Order of two Bloch levels at X in a tetragonal lattice with space group P4mm

A particle in the infinite continuum has H = −∇² + V, with

V = −0.2 C₁ + 0.1 C₂ − 0.2 C₃
C₁ = sin z
C₂ = cos x + cos y
C₃ = cos x cos z + cos y cos z

The coordinates are the phases bᵢ·r of the cell's reciprocal basis, so ∇² = ∂x² + ∂y² + 0.75∂z², with energies in units of ħ²b₁²/2m. Reciprocal vectors G = (h, j, l) have integer entries, and |G|² = h² + j² + 0.75l².

At Bloch vector k = (1/2, 0, 0), sector A is even under (x, y, z) → (x, −y, z), and odd under (−x, y, z). Sector B is even under (−x, y, z) and (x, −y, z). Bound their lowest levels, E_A and E_B, and Δ = E_B − E_A.

Bounds are rounded outwards (lower ones down, upper ones up). Percentages and bounds on Δ come from the printed numbers.

Term by term V ≥ −(0.2×1 + 0.1×2 + 0.2×2) = −0.8, and subdividing the cell proves V ≥ v = −0.648.

Sector A has symmetrized waves of kinetic energy 0.25, 1, 1, …, of which 13 are needed.

function | kinetic energy t | mean square
f₁ = sin(x/2) | 0.25 | 1/2
f₂ = sin(x/2) sin z | 1 | 1/4
f₃ = sin(x/2) cos z | 1 | 1/4
f₄ = sin(x/2) cos y | 1.25 | 1/4
f₅ = sin(x/2) cos y sin z | 2 | 1/8
f₆ = sin(x/2) cos y cos z | 2 | 1/8
f₇ = sin(3x/2) | 2.25 | 1/2
f₈ = sin(3x/2) sin z | 3 | 1/4
f₉ = sin(3x/2) cos z | 3 | 1/4
f₁₀ = sin(x/2) sin 2z | 3.25 | 1/4
f₁₁ = sin(x/2) cos 2z | 3.25 | 1/4
f₁₂ = sin(x/2) cos y sin 2z | 4.25 | 1/8
f₁₃ = sin(3x/2) sin 2z | 5.25 | 1/4

C₁f₁ = f₂
C₂f₁ = −(1/2) f₁ + f₄ + (1/2) f₇
C₃f₁ = −(1/2) f₃ + f₆ + (1/2) f₉
Vf₁ = −0.05 f₁ − 0.2 f₂ + 0.1 f₃ + 0.1 f₄ − 0.2 f₆ + 0.05 f₇ − 0.1 f₉
C₁f₂ = (1/2) f₁ − (1/2) f₁₁
C₂f₂ = −(1/2) f₂ + f₅ + (1/2) f₈
C₃f₂ = −(1/4) f₁₀ + (1/2) f₁₂ + (1/4) f₁₃
Vf₂ = −0.1 f₁ − 0.05 f₂ + 0.1 f₅ + 0.05 f₈ + 0.05 f₁₀ + 0.1 f₁₁ − 0.1 f₁₂ − 0.05 f₁₃

So f₁ has energy θ = 0.25 − 0.05 = 0.2, and squared couplings (after normalization) w₂ = 0.2²/2 = 0.02, w₃ = 0.1²/2 = 0.005, w₄ = 0.1²/2 = 0.005, w₆ = 0.2²/4 = 0.01, w₇ = 0.05² = 0.0025 and w₉ = 0.1²/2 = 0.005. Orthogonal to f₁ and f₂, H ≥ t + v ≥ 1 − 0.648 = 0.352. So E = 0.129 is a lower bound if the Schur complement of H − E on f₁ and f₂ is nonnegative. Each other function lowers that by at most the product of its couplings over t + v − E, which leaves 1/2 × [[a, b], [b, c]], with
a = 0.071 − 0.005/0.223 − 0.005/0.473 − 0.01/1.223 − 0.0025/1.473 − 0.005/2.223 ≥ 0.0258
c = 0.4105 − 0.0025/1.223 − 0.00125/2.223 − 0.00625/2.473 − 0.0025/3.473 − 0.00125/4.473 ≥ 0.4043
b = −0.1
As a > 0 and ac ≥ b², E_A ≥ 0.129. From above, f₁ + u f₂ has energy (0.2 − 0.2 u + 0.475 u²)/(1 + 0.5 u²), and u = 0.26 gives E_A ≤ 0.175.

Sector B starts at t = 0.25, 1, 1, …, of which 13 are needed.

function | t | mean square
g₁ = cos(x/2) | 0.25 | 1/2
g₂ = cos(x/2) cos z | 1 | 1/4
g₃ = cos(x/2) sin z | 1 | 1/4
g₄ = cos(x/2) cos y | 1.25 | 1/4
g₅ = cos(x/2) cos y cos z | 2 | 1/8
g₆ = cos(x/2) cos y sin z | 2 | 1/8
g₇ = cos(3x/2) | 2.25 | 1/2
g₈ = cos(3x/2) cos z | 3 | 1/4
g₉ = cos(3x/2) sin z | 3 | 1/4
g₁₀ = cos(x/2) cos 2z | 3.25 | 1/4
g₁₁ = cos(x/2) sin 2z | 3.25 | 1/4
g₁₂ = cos(x/2) cos y sin 2z | 4.25 | 1/8
g₁₃ = cos(3x/2) sin 2z | 5.25 | 1/4

C₁g₁ = g₃
C₂g₁ = (1/2) g₁ + g₄ + (1/2) g₇
C₃g₁ = (1/2) g₂ + g₅ + (1/2) g₈
Vg₁ = 0.05 g₁ − 0.1 g₂ − 0.2 g₃ + 0.1 g₄ − 0.2 g₅ + 0.05 g₇ − 0.1 g₈
C₁g₃ = (1/2) g₁ − (1/2) g₁₀
C₂g₃ = (1/2) g₃ + g₆ + (1/2) g₉
C₃g₃ = (1/4) g₁₁ + (1/2) g₁₂ + (1/4) g₁₃
Vg₃ = −0.1 g₁ + 0.05 g₃ + 0.1 g₆ + 0.05 g₉ + 0.1 g₁₀ − 0.05 g₁₁ − 0.1 g₁₂ − 0.05 g₁₃

Here θ = 0.25 + 0.05 = 0.3, and w₂ = 0.1²/2 = 0.005, w₃ = 0.2²/2 = 0.02, w₄ = 0.1²/2 = 0.005, w₅ = 0.2²/4 = 0.01, w₇ = 0.05² = 0.0025 and w₈ = 0.1²/2 = 0.005. Keeping g₁ and g₃, with E = 0.213 below 1 − 0.648:
a = 0.087 − 0.005/0.139 − 0.005/0.389 − 0.01/1.139 − 0.0025/1.389 − 0.005/2.139 ≥ 0.0252
c = 0.4185 − 0.0025/1.139 − 0.00125/2.139 − 0.00625/2.389 − 0.0025/3.389 − 0.00125/4.389 ≥ 0.412
b = −0.1
As a > 0 and ac ≥ b², E_B ≥ 0.213. From above, g₁ + u g₃ has energy (0.3 − 0.2 u + 0.525 u²)/(1 + 0.5 u²), and u = 0.26 gives E_B ≤ 0.275.

So far 0.038 ≤ Δ ≤ 0.146, which already puts A lower. Now let P project on a sector's n functions of least kinetic energy, listed above or not. Ritz's upper bound ignores the rest. Schur's lower bound keeps the couplings to them, but lowers V to −0.648 among them. Aronszajn's lowers W = V + 0.648 ≥ 0 to WP(PWP)⁻¹PW, and also bounds the second level, which Temple's inequality needs.

sector | n | Ritz (upper) | Schur | Aronszajn | Temple | (upper − best lower)/splitting | time
A | 1 | 0.20 | 0.08 | 0.09 | −0.12 | 104% | 4 ms
A | 3 | 0.169 | 0.139 | 0.142 | 0.108 | 25% | 4 ms
A | 7 | 0.1535 | 0.1504 | 0.1505 | 0.1440 | 2.8% | 5 ms
A | 17 | 0.151129 | 0.151059 | 0.151061 | 0.150710 | 0.064% | 8 ms
A | 38 | 0.15106805 | 0.15106768 | 0.15106768 | 0.15106395 | 0.00035% | 9 ms
B | 1 | 0.30 | 0.15 | 0.16 | −0.62 | 132% | 5 ms
B | 3 | 0.269 | 0.245 | 0.247 | 0.211 | 21% | 5 ms
B | 7 | 0.2590 | 0.2564 | 0.2564 | 0.2514 | 2.5% | 6 ms
B | 17 | 0.257019 | 0.256968 | 0.256969 | 0.256717 | 0.047% | 7 ms
B | 38 | 0.25697521 | 0.25697494 | 0.25697495 | 0.25697224 | 0.00025% | 8 ms

Hence 0.10590690 ≤ Δ ≤ 0.10590753, and A is lower. Among all the levels at this k (uncertified), E_A is band 1 and E_B is band 2.

First-order perturbation theory gives Δ = 0.1. Second order gives 0.2 − 0.025/0.75 − 0.005/1 − 0.01/1.75 − 0.0025/2 − 0.005/2.75 ≈ 0.15288 for A, which is provably too high, by about 1.7% of |Δ|. For B it gives 0.3 − 0.025/0.75 − 0.005/1 − 0.01/1.75 − 0.0025/2 − 0.005/2.75 ≈ 0.25288, which is provably too low, by about 3.9% of |Δ|.

Against E_B ≈ 0.256975, at n = 7 the Ritz value, 0.258902, is 0.001927 too high and the Schur bound, 0.256429, is 0.000546 too low. The omitted part of the state has mean kinetic energy 3.1 and mean potential −0.04 (uncertified), where the bound assumes −0.648. Giving every omitted function the least of their kinetic energies, 3, makes the Schur bound 0.256286, which multiplies its error by 1.3. Using the floor −0.8 instead makes the Schur bound 0.256243, which multiplies its error by 1.3.